A two-dimensional exciton on an ionized acceptor in a trap: a lower bound from the local energy, built term by term

Particles 1 and 2 move in the xy plane with masses 1 and 4 and charges −1 and 1, around a fixed particle 3 of charge −1. The distances of 1 and 2 from 3 are a and b, and from each other u. Throughout, ∇² stands for Σ∇ᵢ²/mᵢ and ∇f·∇g for Σ∇ᵢf·∇ᵢg/mᵢ, summed over the moving particles. Harmonic traps of frequencies 6 and 2 pull 1 and 2 towards 3. E is the ground-state energy. In units with ħ = 1, in which the Coulomb energy of unit charges at unit distance is 1,
  H = −∇²/2 + V, with V = 1/a − 1/b − 1/u + 18a² + 8b².
A large variational calculation gives E ≈ −1.8183 (computed). The task is to prove a lower bound without a basis set.

The configurations are |a − b| ≤ u ≤ a + b. The cosines of the triangle's angles at 1, 2 and 3 are c₁ = (a² + u² − b²)/(2au), c₂ = (b² + u² − a²)/(2bu) and c = (a² + b² − u²)/(2ab). The lowest state is unique and has no nodes, so it is a function of a, b and u. With Δ = ∇²,
  |∇a|² = 1, |∇b|² = 1/4, |∇u|² = 5/4, ∇a·∇b = 0, ∇a·∇u = c₁, ∇b·∇u = c₂/4, Δa = 1/a, Δb = 1/(4b), Δu = 5/(4u).

The local energy of φ = exp(−S) is
  W = Hφ/φ = V + ΔS/2 − |∇S|²/2.
For any state ψ of this form, integration by parts gives ⟨ψ|H − W|ψ⟩ = ∫|∇ψ − ψ∇φ/φ|²/2 ≥ 0, so E ≥ inf W (Barta's inequality). Here S must be finite inside the region. It may have cusps, but no kink across a surface, which would add a delta function to W. W is concave in the coefficients of S, so optimizing them is a convex problem with one constraint for each configuration, and only a few constraints are active. Adding a multiple of f to S changes W at the rate Δf/2 − ∇S·∇f. It can raise the best bound by at most its coefficient times the sum of these rates, weighted by the active constraints' Lagrange multipliers. Limits are for ε → 0⁺. Where W diverges, the constraint is that its leading coefficient is not negative, and the rates are those of that coefficient. The rates use the printed coefficients. Multipliers and optimized values are only computed. The multipliers add up to 1, apart from those where W diverges, and negligible ones are left out. “Proved” means that W ≥ the bound, with its denominators cleared, was verified rigorously for all configurations by Bernstein subdivision. Proved bounds are rounded down, and the gaps and their percentages come from the bounds and E as printed.

Start with S = αa + βb + γu + δa² + ηb², for which
  W = (α + 2)/(2a) + (β − 8)/(8b) + (5γ − 8)/(8u) − 5γ²/8 + 2δ + η/2 + 18a² + 8b² − (α + 2δa)²/2 − (β + 2ηb)²/8 − γc₁(α + 2δa) − γc₂(β + 2ηb)/4.
With η = 0.3, δ = 2.7, γ = 1.6, β = 8 and α = −1.3, E ≥ −5.5 is proved, which leaves a gap of 3.7 to the computed E.
At the optimum, the active constraints are:
  (1) a = 0.486, b = 0.08, u = 0.566 (in line on opposite sides of 3): multiplier 0.75
  (2) a = 0.138, b = 0.174, u = 0.036 (in line on the same side of 3): multiplier 0.25
  (3) a = 1 + ε, b = ε, u = 1 (particle 2 at 3, in line on the same side of 3): εW → β/8 − 1, multiplier 8.5

Each new term comes from a scan of simple ones, with constants sized from the variational wave function. Every candidate in turn is added, with all the coefficients roughly optimized, and one is picked by how much of the gap it closes, with a penalty for a long Δf. The other candidates shown are sampled afterwards, favouring those that gain, but leaving out any that beat it or nearly tie. Pairs of the candidates shown are tried too, though some may be skipped. A pair is kept only if it looks clearly better than those tried that include the term picked and have no tiny coefficient. The search also tries dropping a term that it added earlier, or changing any constant in it. These tries are reported only when they are adopted.

Round 1. About 190 candidates are tried for a term ζf, including these:
  f = (b − u)/(0.5 + b + u), Δf = 1/(4b(0.5 + b + u)) − 5/(4u(0.5 + b + u)) − (b − u)/(4b(0.5 + b + u)²) − 5(b − u)/(4u(0.5 + b + u)²) + 2/(0.5 + b + u)² + (3 + c₂)(b − u)/(0.5 + b + u)³.
  f = au, Δf = 5a/(4u) + u/a + 2c₁.
  f = ln(0.2 + b² + u²), Δf = 5(6 + 5a² + 20b²)/(1 + 5b² + 5u²)².
  f = u²/(0.5 + a + b), Δf = 5/(0.5 + a + b) − u²/(a(0.5 + a + b)²) − u²/(4b(0.5 + a + b)²) − u(4c₁ + c₂)/(0.5 + a + b)² + 5u²/(2(0.5 + a + b)³).
With all the coefficients optimized again:
  f | rates at (1), (2), (3) | weighted sum | best ζ | bound
  (b − u)/(0.5 + b + u) | 1.2, −21, 0.14 | −3.2 | no gain (meaning under about 1% of what is left to gain)
  au | −2.1, 0.97, 0 | −1.3 | no gain
  ln(0.2 + b² + u²) | −9.6, 7.4, 0 | −5.4 | −0.49 | −4.0
  u²/(0.5 + a + b) | −3.5, 2.7, −0.056 | −2.4 | −1.4 | −3.4
Keep u²/(0.5 + a + b), so that S = αa + βb + γu + δa² + ηb² + ζu²/(0.5 + a + b).
With ζ = −1.4, η = −0.3, δ = 3, γ = 1.7, β = 8 and α = −0.5, E ≥ −3.44 is proved, which leaves a gap of 1.6.
At the optimum, the active constraints are:
  (1) a = 0.414, b = 0.122, u = 0.42 (84° apart as seen from 3): multiplier 0.5
  (2) a = 0.246, b = 0.036, u = 0.282 (in line on opposite sides of 3): multiplier 0.32
  (3) a = 0.175, b = 0.231, u = 0.056 (in line on the same side of 3): multiplier 0.18
  (4) a = ε + ε², b = ε², u = ε (both at 3, in line on the same side of 3): ε²W → β/8 − 1, multiplier 3.5
  (5) a = 1/ε + ε, b = ε, u = 1/ε (particle 2 at 3, particle 1 far away, in line on the same side of 3): ε²W → 18 − 2δ², multiplier 0.054

Round 2. About 190 candidates are tried for a term κf, including these:
  f = ln(1 + a² + b² + u²), Δf = (10 + 3a² + 12b²)/(1 + a² + b² + u²)².
  f = ln(0.1 + a² + b² + u²), Δf = 100(1 + 3a² + 12b²)/(1 + 10a² + 10b² + 10u²)².
  f = ln(0.05 + b² + u²), Δf = 40(3 + 10a² + 40b²)/(1 + 20b² + 20u²)².
  f = bu/(a + b + u), Δf = −(a⁴ − 2a²b² + 2a²bu − 2a²u² − 5ab³ − au³ − 4b⁴ + 8b³u)/(4abu(a + b + u)²).
With all the coefficients optimized again:
  f | rates at (1), (2), (3), (4), (5) | weighted sum | best κ | bound
  ln(1 + a² + b² + u²) | −1.2, 0.97, 3.5, 0, 0 | 0.34 | 0.15 | −3.36
  ln(0.1 + a² + b² + u²) | −7.9, −3.6, 19, 0, 0 | −1.7 | −0.023 | −3.37
  ln(0.05 + b² + u²) | −8.7, −8.0, 10, 0, 0 | −5.1 | −0.084 | −3.15
  bu/(a + b + u) | −0.56, 0.52, 3.1, 0.063, 0 | 0.66 | 1.3 | −2.76
Keep bu/(a + b + u), so that S = αa + βb + γu + δa² + ηb² + ζu²/(0.5 + a + b) + κbu/(a + b + u).
With κ = 1.3, ζ = −0.8, η = 0.7, δ = 3, γ = 1.15, β = 7.35 and α = −0.49, E ≥ −2.8 is proved, which leaves a gap of 0.98.
At the optimum, the active constraints are:
  (1) a = 0.36, b = 0.143, u = 0.377 (86° apart as seen from 3): multiplier 0.56
  (2) a = 0.249, b = 0.034, u = 0.283 (in line on opposite sides of 3): multiplier 0.3
  (3) a = 0.24, b = 0.214, u = 0.162 (41° apart as seen from 3): multiplier 0.14
  (4) a = ε + ε², b = ε², u = ε (both at 3, in line on the same side of 3): ε²W → β/8 + κ/16 − 1, multiplier 2.5
  (5) a = 1.6ε, b = ε, u = 0.6ε (both at 3, in line on the same side of 3): εW → 5α/16 + β/8 + 25γ/24 + 763κ/12288 − 49/24, multiplier 0.97
  (6) a = 1/ε + ε, b = ε, u = 1/ε (particle 2 at 3, particle 1 far away, in line on the same side of 3): ε²W → 18 − 2δ², multiplier 0.062

Round 3. About 190 candidates are tried for a term νf, including these:
  f = (b − u)/(1 + a), Δf = 1/(4b(1 + a)) − 5/(4u(1 + a)) − (b − u)/(a(1 + a)²) + 2c₁/(1 + a)² + 2(b − u)/(1 + a)³.
  f = ab/(a + b), Δf = (a − b)(a³ − 4b³)/(4ab(a + b)³).
  f = au/(1 + a + u)², Δf = 5a/(4u(1 + a + u)²) + u/(a(1 + a + u)²) + 2c₁/(1 + a + u)² − a(15 + 8c₁)/(2(1 + a + u)³) − 2u(3 + 2c₁)/(1 + a + u)³ + 3au(9 + 8c₁)/(2(1 + a + u)⁴).
  f = ab/(0.5 + a + b)², Δf = a/(4b(0.5 + a + b)²) + b/(a(0.5 + a + b)²) − 3a/(2(0.5 + a + b)³) − 6b/(0.5 + a + b)³ + 15ab/(2(0.5 + a + b)⁴).
  f = ab/(0.2 + a + b), Δf = a/(4b(0.2 + a + b)) + b/(a(0.2 + a + b)) − 3a/(4(0.2 + a + b)²) − 3b/(0.2 + a + b)² + 5ab/(2(0.2 + a + b)³).
  f = ln(0.2 + b + u), Δf = 1/(4b(0.2 + b + u)) + 5/(4u(0.2 + b + u)) − (3 + c₂)/(2(0.2 + b + u)²).
  f = ln(1 + a² + b² + u²).
With all the coefficients optimized again:
  f | rates at (1), (2), (3), (4), (5), (6) | weighted sum | best ν | bound
  (b − u)/(1 + a) | 0.41, 3.1, −2.1, 0.13, −0.92, 0 | 0.30 | 0.31 | −2.71
  ab/(a + b) | −1.1, 0.43, −0.91, 0.13, 0.00026, 0 | −0.29 | −0.80 | −2.68
  au/(1 + a + u)² | −0.25, −0.12, 0.045, 0, 0, 0 | −0.17 | −1.1 | −2.68
  ab/(0.5 + a + b)² | −0.62, 0.24, −0.54, 0, 0, 0 | −0.35 | −1.5 | −2.54
  ab/(0.2 + a + b) | −0.87, 0.41, −0.64, 0, 0, 0 | −0.45 | −0.96 | −2.57
  ln(0.2 + b + u) | −5.2, −4.0, −2.3, 0.63, 5.8, 0 | 2.8 | 0.031 | −2.73
  ln(1 + a² + b² + u²) | −0.33, 1.1, 2.1, 0, 0, 0 | 0.44 | 0.26 | −2.68
Keep ab/(0.5 + a + b)², so that S = αa + βb + γu + δa² + ηb² + ζu²/(0.5 + a + b) + κbu/(a + b + u) + νab/(0.5 + a + b)².
With ν = −1.5, κ = 1.6, ζ = −0.87, η = −0.2, δ = 3, γ = 1.13, β = 7.8 and α = −0.43, E ≥ −2.59 is proved, which leaves a gap of 0.77.
At the optimum, the active constraints are:
  (1) a = 0.455, b = 0.123, u = 0.456 (83° apart as seen from 3): multiplier 0.6
  (2) a = 0.28, b = 0.019, u = 0.299 (in line on opposite sides of 3): multiplier 0.18
  (3) a = 0.127, b = 0.266, u = 0.139 (in line on the same side of 3): multiplier 0.1
  (4) a = 0.178, b = 0.188, u = 0.126 (40° apart as seen from 3): multiplier 0.07
  (5) a = 0.063, b = 0.037, u = 0.026 (in line on the same side of 3): multiplier 0.05
  (6) a = 1/ε + ε, b = ε, u = 1/ε (particle 2 at 3, particle 1 far away, in line on the same side of 3): ε²W → 18 − 2δ², multiplier 0.024

Round 4. About 190 candidates are tried for a term τf, including these:
  f = (u − a)²/(0.3 + b), Δf = −2(u − a)/(a(0.3 + b)) + 5(u − a)/(2u(0.3 + b)) + (9 − 8c₁)/(2(0.3 + b)) − (u − a)²/(4b(0.3 + b)²) − c₂(u − a)/(0.3 + b)² + (u − a)²/(2(0.3 + b)³).
  f = ln(0.03 + (u − a)²), Δf = −2(u − a)/(a(0.03 + (u − a)²)) + 5(u − a)/(2u(0.03 + (u − a)²)) + (9 − 8c₁)/(2(0.03 + (u − a)²)) + (8c₁ − 9)(u − a)²/(0.03 + (u − a)²)².
  f = b²/(0.3 + b), Δf = 1/(0.3 + b) − 5b/(4(0.3 + b)²) + b²/(2(0.3 + b)³).
  f = ab/(a + b + u), Δf = (a⁴ − 2a³b + a³u − 8ab³ + 4b⁴ + 4b³u)/(4abu(a + b + u)²).
  f = (u − a)²/(0.05 + b), Δf = −2(u − a)/(a(0.05 + b)) + 5(u − a)/(2u(0.05 + b)) + (9 − 8c₁)/(2(0.05 + b)) − (u − a)²/(4b(0.05 + b)²) − c₂(u − a)/(0.05 + b)² + (u − a)²/(2(0.05 + b)³).
  f = u²/(2 + a + b), Δf = 5/(2 + a + b) − u²/(a(2 + a + b)²) − u²/(4b(2 + a + b)²) − u(4c₁ + c₂)/(2 + a + b)² + 5u²/(2(2 + a + b)³).
  f = u(a − b)/(0.2 + a + b).
With all the coefficients optimized again:
  f | rates at (1), (2), (3), (4), (5), (6) | weighted sum | best τ | bound
  (u − a)²/(0.3 + b) | 0.76, 0.46, 7.3, 3.5, −3.3, 0 | 1.3 | 0.14 | −2.41
  ln(0.03 + (u − a)²) | 11, 5.7, 140, 43, −34, 0 | 23 | 0.0077 | −2.46
  b²/(0.3 + b) | −0.21, 1.2, −1.2, −0.69, 0.96, 0 | −0.030 | no gain
  ab/(a + b + u) | −0.536, 1.67, 1.85, −0.457, −1.97, 0 | 0.034 | no gain
  (u − a)²/(0.05 + b) | 1.9, 0.55, 13, 7.4, −14, 0 | 2.4 | 0.052 | −2.48
  u²/(2 + a + b) | −0.19, −0.15, 0.61, 0.77, 1.2, 0 | 0.034 | no gain
  u(a − b)/(0.2 + a + b) | −0.017, −5.0, −0.98, 0.77, 6.3, 0 | −0.64 | −0.32 | −2.42
Keep (u − a)²/(0.3 + b), so that S = αa + βb + γu + δa² + ηb² + ζu²/(0.5 + a + b) + κbu/(a + b + u) + νab/(0.5 + a + b)² + τ(u − a)²/(0.3 + b).
With τ = 0.14, ν = −1.7, κ = 1.4, ζ = −0.9, η = −0.2, δ = 3, γ = 1.181, β = 7.99 and α = −0.49, E ≥ −2.45 is proved, which leaves a gap of 0.63.

So far, S = −0.49a + 7.99b + 1.181u + 3a² − 0.2b² − 0.9u²/(0.5 + a + b) + 1.4bu/(a + b + u) − 1.7ab/(0.5 + a + b)² + 0.14(u − a)²/(0.3 + b)
gives E ≥ −2.45. The gap is 17% of the first one. Optimized, all the terms give −2.41, and leaving out one that was added earlier would give:
  without u²/(0.5 + a + b): −4.0
  without bu/(a + b + u): −3.19
  without ab/(0.5 + a + b)²: −2.70

The search went further. Those steps are left out, as each gained little or was not proved, but they did lead to a better bound. The best one proved is E ≥ −2.3, which leaves a gap of 0.48, and comes from
  S = −0.642a + 8.01b + 1.4u + 2.99a² − 0.4b² − 0.3u²/(0.5 + a + b) + bu/(a + b + u) − 1.6ab/(0.5 + a + b)² + 0.3(u − a)²/(0.3 + b) − 0.6u²/(0.2 + a + b) + 0.1(u − a)³/(0.3 + b)².